Exact dimer ground states of a spin-(½, ½, 1, 1) chain with two dimers per cell

Each cell n ∈ ℤ has spins aₙ, bₙ, cₙ and dₙ of lengths ½, ½, 1 and 1 (ħ = 1), in that order. With Tₙ = aₙ + bₙ and Uₙ = cₙ + dₙ,

H = D + λV, D = Σₙ [0.5 Tₙ² + 0.5 Uₙ²], V = Σₙ [aₙ₊₁·Tₙ + bₙ·Uₙ + aₙ₊₁·Uₙ].

Singlets on these dimers have energy 0. Bracket the range −λ₋ ≤ λ ≤ λ₊ in which no state is lower.

Bounds are rounded outwards (lower ones down, upper ones up). Percentages come from the printed bounds.

If C is a spin, or a sum of spins, outside a dimer of total spin T, and has length at most ℓ, then −r T²/2 ≤ C·T ≤ ℓ T²/2, with r = 1 for ℓ = ½ and ℓ + 1 otherwise, the triplet being the worst case. H ≥ 0 as long as each dimer's term in D pays for its terms in λV.

For λ > 0, the terms of V, grouped by dimer, obey aₙ₊₁·Tₙ ≥ −Tₙ²/2 and (bₙ + aₙ₊₁)·Uₙ ≥ −2 Uₙ²/2, so λ₊ ≥ 1/2. H is also the sum of the translates of

0.25 T₁² + 0.25 T₂² + 0.5 U₁² + λ[a₂·T₁ + b₁·U₁ + a₂·U₁],

which on a₁…b₂ first turns negative at |λ| = 0.8939 for total spin 0, 0.7808 for 1, 1.1861 for 2 and 3.7811 for 3 (and no sooner for any other), so λ₊ ≥ 0.78.

Any state with ⟨λV⟩ < 0 wins once |λ| > ⟨D⟩/|⟨V⟩|. Trial states that gained little or nothing are left out. As a product state that repeats every cell, couple b₁ with a₂ to a singlet, so that ⟨b₁·a₂⟩ = −3/4; couple c₁ with d₁ to a singlet, so that ⟨c₁·d₁⟩ = −2. Per cell this has ⟨D⟩ = 3/4 and ⟨V⟩ = −3/4, so λ₊ ≤ 1. The best state of a finite run, with singlets elsewhere, gives λ₊ ≤ 0.9033 on a₁…b₃ (total spin 0). Matrix-product states of bond dimension χ give λ₊ ≤ 1.3314/1.4884 ≤ 0.8946 (χ = 4), 1.4766/1.7281 ≤ 0.8545 (χ = 8), 1.4577/1.7133 ≤ 0.8509 (χ = 16) and 1.4614/1.7203 ≤ 0.8496 (χ = 32). Sharing each term among its copies in a cluster, equally or optimally, gives these lower bounds on λ₊:

best cluster tried of each length | equal shares | optimized | short of 0.8496 by | time
a₁…a₂ | 0.719 | 0.719 | 15% | 0.02 s
a₁…b₂ | 0.780 | 0.780 | 8.2% | 0.02 s
a₁…c₂ | 0.780 | 0.780 | 8.2% | 0.03 s
d₁…c₃ | 0.780 | 0.780 | 8.2% | 0.1 s
a₁…a₃ | 0.719 | 0.825 | 2.9% | 0.6 s
a₁…b₃ | 0.780 | 0.825 | 2.9% | 3 s

So 0.825 ≤ λ₊ ≤ 0.8496. The lower bound comes from the row a₁…a₃, and the upper from the state with χ = 32, by separate certificates that are not printed.

For λ < 0, the terms of −V, grouped by dimer, obey −aₙ₊₁·Tₙ ≥ −(1/2) Tₙ²/2 and −(bₙ + aₙ₊₁)·Uₙ ≥ −Uₙ²/2, so λ₋ ≥ 1. H is also the sum of the translates of

(5/12) T₁² + (1/12) T₂² + 0.5 U₁² + λ[a₂·T₁ + b₁·U₁ + a₂·U₁],

which on a₁…b₂ first turns negative at |λ| = 1.2612 for total spin 1, 1.2653 for 2, 1.3333 for 3 and 1.6000 for 4 (and no sooner for any other), so λ₋ ≥ 1.261.

As a product state that repeats every cell, point a₁, b₁, c₁, d₁ up. Per cell this has ⟨D⟩ = 4 and ⟨V⟩ = 5/2, so λ₋ ≤ 8/5. Finite runs give λ₋ ≤ 3/2 on a₁…b₂ (total spin 1) and 1.4029 on a₁…b₃ (1). Matrix-product states give λ₋ ≤ 2.0001/1.4999 ≤ 1.3335 (χ = 2), 1.5958/1.2178 ≤ 1.3104 (χ = 8) and 1.5802/1.2103 ≤ 1.3057 (χ = 16). The shares printed above for a₁…b₂ are rounded, so its optimized bound below is higher. Clusters give these lower bounds on λ₋:

best cluster tried of each length | equal shares | optimized | short of 1.3057 by | time
a₁…a₂ | 1.236 | 1.236 | 5.3% | 0.02 s
a₁…b₂ | 1.119 | 1.262 | 3.3% | 0.03 s
c₁…a₃ | 0.923 | 1.266 | 3.0% | 0.08 s
b₁…a₃ | 1.231 | 1.268 | 2.9% | 0.2 s
a₁…a₃ | 1.236 | 1.294 | 0.90% | 0.7 s
a₁…b₃ | 1.191 | 1.294 | 0.90% | 4 s

So 1.294 ≤ λ₋ ≤ 1.3057. The lower bound comes from the row a₁…a₃, and the upper from the state with χ = 16, by separate certificates that are not printed.